The vertical singlet–triplet gap of ozone, by partitioning

Ozone, O₃, lies in the yz plane, with z pointing from O along the bisector of its two equal bonds. It has O–O′ = 1.25 Å and ∠O′OO′ = 118°. Ĥ is the Coulomb Hamiltonian of 14 electrons (10 more are frozen) in 10 orbitals: 4a₁² 5a₁² 3b₂² 1b₁² 4b₂² 6a₁² 1a₂² of Hartree–Fock (RHF) in cc-pVDZ, and the 3 virtual combinations closest to the STO-3G space. Its rounded integrals define a finite-basis problem, not the continuum one. Energies are in mEh, with totals counted from E(RHF) = −224.273 Eh. The Fock levels are 4a₁ −1084 (61% on O′), 5a₁ −840 (52% on O′), 3b₂ −802 (73% on O′), 1b₁ −795 (61% on O), 4b₂ −559 (99% on O′), 6a₁ −542 (81% on O′), 1a₂ −483 (100% on O′), 2b₁ 5 (61% on O′), 7a₁ 425 (64% on O′) and 5b₂ 531 (55% on O′). Percentages are uncertified weights of orbitals on sets of like atoms and, below, of vectors in excitations i → a of the RHF determinant (only the largest are listed). The active orbitals are then relaxed to minimize the mean energy of the two states below (CASSCF), and keep their names.

Bound G = E(triplet) − E(singlet) between the lowest states of each spin in these orbitals (labels in C₂v), from growing sets of perturbatively selected configurations. Bounds are rounded outwards. Widths are taken from the printed bounds; other table entries, intermediate steps and diagnostics use unrounded values.

As an exception, the bounds on G come from the printed bounds on the two energies. The Ritz bound U is rounded up.

Each set starts from the heaviest configuration in its spin's lowest state, as found by an untimed diagonalization. The kept configurations give a Ritz bound U, with residual r. Replacing Ĥ's block among the others by anything smaller gives a lower bound, as a small Schur complement. Two choices are a flat floor q, and a scaled diagonal U + κ(D − U), with D each configuration's mean energy. The best q and κ are found from that whole block, and proved by Cholesky factorizations. For small r, the scaled bound is usually about U − e₂/κ, where e₂ = Σr²/(D − U) is the second-order correction.

The singlet (1294 ¹A₁ states) starts from RHF's occupations. Left outside is a state that is 58% 6a₁² → 2b₁², too low for a useful κ. With a residual norm of 536.25 and q = −7, the flat bound is 0.40 − √(7.40² + 536.25²) ≈ −536.
kept | ms | U | ‖r‖ | q | flat bound | e₂ | κ | scaled bound | state that limits κ
1 | 580 | 7.9 | 536 | −7 | −535.9 | – | – | – | 58% 6a₁² → 2b₁²
7 | 1200 | −88.9 | 409 | −7 | −481.9 | 111 | 0.18 | −394.8 | 49% 6a₁² → 2b₁²
24 | 1100 | −145.4 | 278 | −6 | −586.0 | 43.6 | 0.26 | −416.0 | 44% 6a₁² → 2b₁²
86 | 1100 | −178.7 | 158 | 334 | −493.9 | 10.6 | 0.51 | −204.2 | 19% 5a₁ 6a₁ → 2b₁²
239 | 1200 | −187.2 | 85.5 | 766 | −316.0 | 2.63 | 0.59 | −192.5 | 15% 5a₁ 4b₂² → 2b₁² 7a₁
583 | 2300 | −189.59 | 28.6 | 874 | −190.49 | 0.254 | 0.65 | −190.02 | 9.1% 5a₁ 4b₂ 6a₁² → 2b₁² 7a₁ 5b₂
With 239 kept, the scaled bound is 2.6 under the uncertified −189.850, and the flat one 130. Plain U − e₂ is no bound: with 24 kept it gives −189.0, above that −189.850.

The triplet (1742 ³B₂ states) starts from 1a₂ → 2b₁. Left outside is a state that is 90% 4b₂ 6a₁ → 2b₁², too low for a useful κ. With a residual norm of 398.70 and q = −18, the flat bound is −16.91 − √(1.09² + 398.70²) ≈ −415.7.
kept | ms | U | ‖r‖ | q | flat bound | e₂ | κ | scaled bound | state that limits κ
1 | 1400 | −15.8 | 399 | −18 | −415.7 | – | – | – | 90% 4b₂ 6a₁ → 2b₁²
8 | 2800 | −40.8 | 340 | −18 | −373.0 | 81.0 | 0.10 | −315.3 | 89% 4b₂ 6a₁ → 2b₁²
29 | 2800 | −70.4 | 262 | −18 | −420.6 | 42.9 | 0.20 | −224.8 | 86% 4b₂ 6a₁ → 2b₁²
106 | 2700 | −109.9 | 126 | −17 | −620.6 | 6.58 | 0.29 | −320.5 | 83% 4b₂ 6a₁ → 2b₁²
309 | 3000 | −115.1 | 61.3 | −17 | −702.9 | 1.44 | 0.30 | −259.9 | 83% 4b₂ 6a₁ → 2b₁²
785 | 5200 | −116.50 | 15.9 | 479 | −173.29 | 0.0876 | 0.55 | −116.70 | 20% 4b₂² 6a₁ → 2b₁² 5b₂
With 309 kept, the scaled bound is 140 under the uncertified −116.599, and the flat one 590. Plain U − e₂ is no bound: with 29 kept it gives −113.3, above that −116.599. Ignoring the signs outside the kept 309, as Gershgorin's discs do, would cut κ from 0.30 to −1.05.

Factorizations show that no other symmetry of either spin in this space falls below its bound. Row by row, with the better lower bound, G lies in [−423.6, 520.1], [−226.4, 354.0], [−79.4, 345.6], [−141.8, 94.3], [−72.7, 77.4] and [72.89, 73.52]. The last is [1.983, 2.001] eV, with a width of 0.86% of the uncertified |G| = 73.25 mEh. In this space the singlet is lower, as row 6 is the first to show, although the starting configurations, 23.7 apart, have the opposite order.

Varying ∠O′OO′, with new orbitals and about 45% kept:
∠O′OO′ | singlet | energy | triplet | energy | G
90° | ¹A₁, 78% RHF's occupations | [−101.39, −101.07] | ³A₂, 85% 4b₂ → 2b₁ | [−106.83, −106.46] | [−5.76, −5.07]
118° | ¹A₁, 82% RHF's occupations | [−190.02, −189.59] | ³B₂, 92% 1a₂ → 2b₁ | [−116.70, −116.50] | [72.89, 73.52]
140° | ¹A₁, 82% RHF's occupations | [−156.87, −156.25] | ³B₁, 86% 6a₁ → 2b₁ | [−118.06, −117.51] | [38.19, 39.36]
160° | ¹A₁, 81% RHF's occupations | [−90.89, −90.33] | ³B₁, 85% 6a₁ → 2b₁ | [−92.20, −91.70] | [−1.87, −0.81]

So G is higher at 118° than at any other value shown, and it has opposite signs at 90° and 118°.